A static Holstein distortion of the attractive Hubbard model on a chain with four-rings, hexagons and six sites per cell at n = 1

Spin-½ electrons move on an infinite one-dimensional lattice with sites A, B, C, D, E and F in each cell. Each cell's bonds, with the far end's cell offset in brackets, are of four types:
  α: A–D, C–F, D–A(1), F–C(1)
  β: B–C, D–E
  γ: B–E
  δ: C–D
Coordination numbers are 2 for A, B, E and F, and 4 for C and D.

  H = −Σ_bonds t T_ij + Σ_sites (U/2) q_i²,

with T_ij = Σ_σ (c†_iσ c_jσ + h.c.) and q_i = n_i − 1. Here t = 1 and U = −1. There is n = 1 electron per site, and e is the ground-state energy per site. A static distortion adds u n_i to H on B, and subtracts it on E, at an elastic cost Ku² per site, with |u| ≤ 4. For which K does the minimum of Φ = e(u) + Ku² provably lie at u ≠ 0, and where?

Bounds on e, Φ and |u| are rounded outwards (lower ones down, upper ones up), and the limits on K down. Gaps come from the printed numbers.

Lower bounds come from Anderson's argument. In a symmetry-averaged state equivalent terms have equal means, so one cell of H − μ Σ q_i has the same mean as any cluster operator h with the same total coefficient for each type of term. That mean is at least the lowest level of h over all particle numbers, or the sum of these if several clusters share h. The equivalent sites are A ~ F, B ~ E and C ~ D. At u ≠ 0 only the symmetries that keep the distortion count, so some types split. The coefficients are optimized on the sites B0 C0 D0 E0 (I) and C0 D0 F0 A1 (II), and then on F0 A1 B1 C1 D1 E1 F1 A2, in 2 s a point. Sites are named by position, so B1 is site B of cell 1. Upper bounds are from matrix-product states of bond dimension up to 56. The gap between the two is given relative to the energy 1.107 that the undistorted trial state gains over uncorrelated sites, filled at random so as to minimize just the on-site terms. At u = 0 these have energy −0.500.

At u = 0, with sites numbered from 1 as listed, the coefficients on four sites round to
  h on I = −2(T_12 + T_34)/2 − T_14 − 0.88 T_23 − (q_1² + q_4²)/2 + 0.52(q_2² + q_3²)/2.
  h on II = −4(T_13 + T_24)/2 − 0.12 T_12 − (q_3² + q_4²)/2 − 1.52(q_1² + q_2²)/2.
With 0, 1, 2, … electrons the lowest levels are about −0.48, −2.35, −4.21, −4.246, −4.262, −4.246, −4.21, −2.35, −0.48 on I; −2.52, −3.95, −5.96, −7.38, −9.362, −7.38, −5.96, −3.95, −2.52 on II. The proved minima give e ≥ [−4.2617 − 9.3621]/6 ≥ −2.271.

At u = 2, the coefficients on four sites, at μ = 0, round to
  h on I = −T_12 − T_14 − 0.15 T_23 − T_34 − 0.5 q_1² − 0.5 q_4² + 2 q_1 − 2 q_4 + 0.35 q_2 − 0.35 q_3.
  h on II = −2 T_24 − 0.85 T_12 − 2 T_13 − 0.5 q_4² − 0.5 q_1² − 0.5 q_2² − 0.5 q_3² − 0.35 q_1 + 0.35 q_2.
The levels are about −1.00, −3.27, −6.160, −6.156, −6.168, −6.156, −6.160, −3.27, −1.00 on I; −2.00, −4.01, −6.38, −7.65, −9.276, −7.65, −6.38, −4.01, −2.00 on II. The proved minima give e ≥ [−6.1683 − 9.2758]/6 ≥ −2.575. A separate certificate, not shown, has less rounded coefficients, and its own minima over all particle numbers give −2.573.

The table's other lower bounds, including all those on 8 sites, come from separate certificates that are not shown. Unless stated otherwise, what follows uses the better lower bound in each row.
u | lower bound, 4 sites | lower bound, 8 sites | upper bound | gap
0 | −2.271 | −1.734 | −1.607 | 11%
0.25 | −2.276 | −1.750 | – | –
0.5 | −2.290 | −1.788 | −1.681 | 9.7%
1 | −2.351 | −1.897 | −1.798 | 8.9%
1.5 | −2.450 | −2.029 | −1.933 | 8.7%
2 | −2.573 | −2.172 | −2.078 | 8.5%
2.5 | −2.710 | −2.321 | −2.228 | 8.4%
3 | −2.855 | −2.474 | −2.382 | 8.3%
4 | −3.159 | −2.787 | – | –

The lattice distorts if some trial state has Φ below the lower bound at u = 0:
  u = 0.5: −1.681 is too high
  u = 1: (−1.734 + 1.798)/1² proves it for K < 0.064
  u = 1.5: (−1.734 + 1.933)/1.5² proves it for K < 0.088
  u = 2: (−1.734 + 2.078)/2² proves it for K < 0.086
  u = 2.5: (−1.734 + 2.228)/2.5² proves it for K < 0.079
  u = 3: (−1.734 + 2.382)/3² proves it for K < 0.072
So u ≠ 0 for every K < 0.088. The bound from four sites would reach K < 0.012. If the trial energy at u = 0 were exact, the limit would be 0.296.

A symmetry reverses u, and e is concave in u since H is linear in it. So between grid points e lies above the chords of the lower bounds. At K = 0.071 the best trial state has Φ ≤ −2.078 + 0.071 × 2² ≤ −1.794.
range of u | slope of the chord | Φ is at least | verdict
0 to 0.25 | −0.064 | −1.746 | excluded
0.25 to 0.5 | −0.152 | −1.771 | excluded
0.5 to 1 | −0.218 | −1.826 | possible
1 to 1.5 | −0.264 | −1.870 | possible
1.5 to 2 | −0.286 | −1.888 | possible
2 to 2.5 | −0.298 | −1.889 | possible
2.5 to 3 | −0.306 | −1.878 | possible
3 to 4 | −0.313 | −1.835 | possible
Solving for the crossings, and rounding outwards, leaves 0.67 ≤ |u| ≤ 3.31.

At K = 0.049, u = 3 gives Φ ≤ −1.941, which leaves 1.67 ≤ |u| ≤ 4. At K = 0.1, u = 1.5 gives Φ ≤ −1.708, which leaves |u| ≤ 2.44. At K = 0.4, u = 0 gives Φ ≤ −1.607, which leaves |u| ≤ 0.78.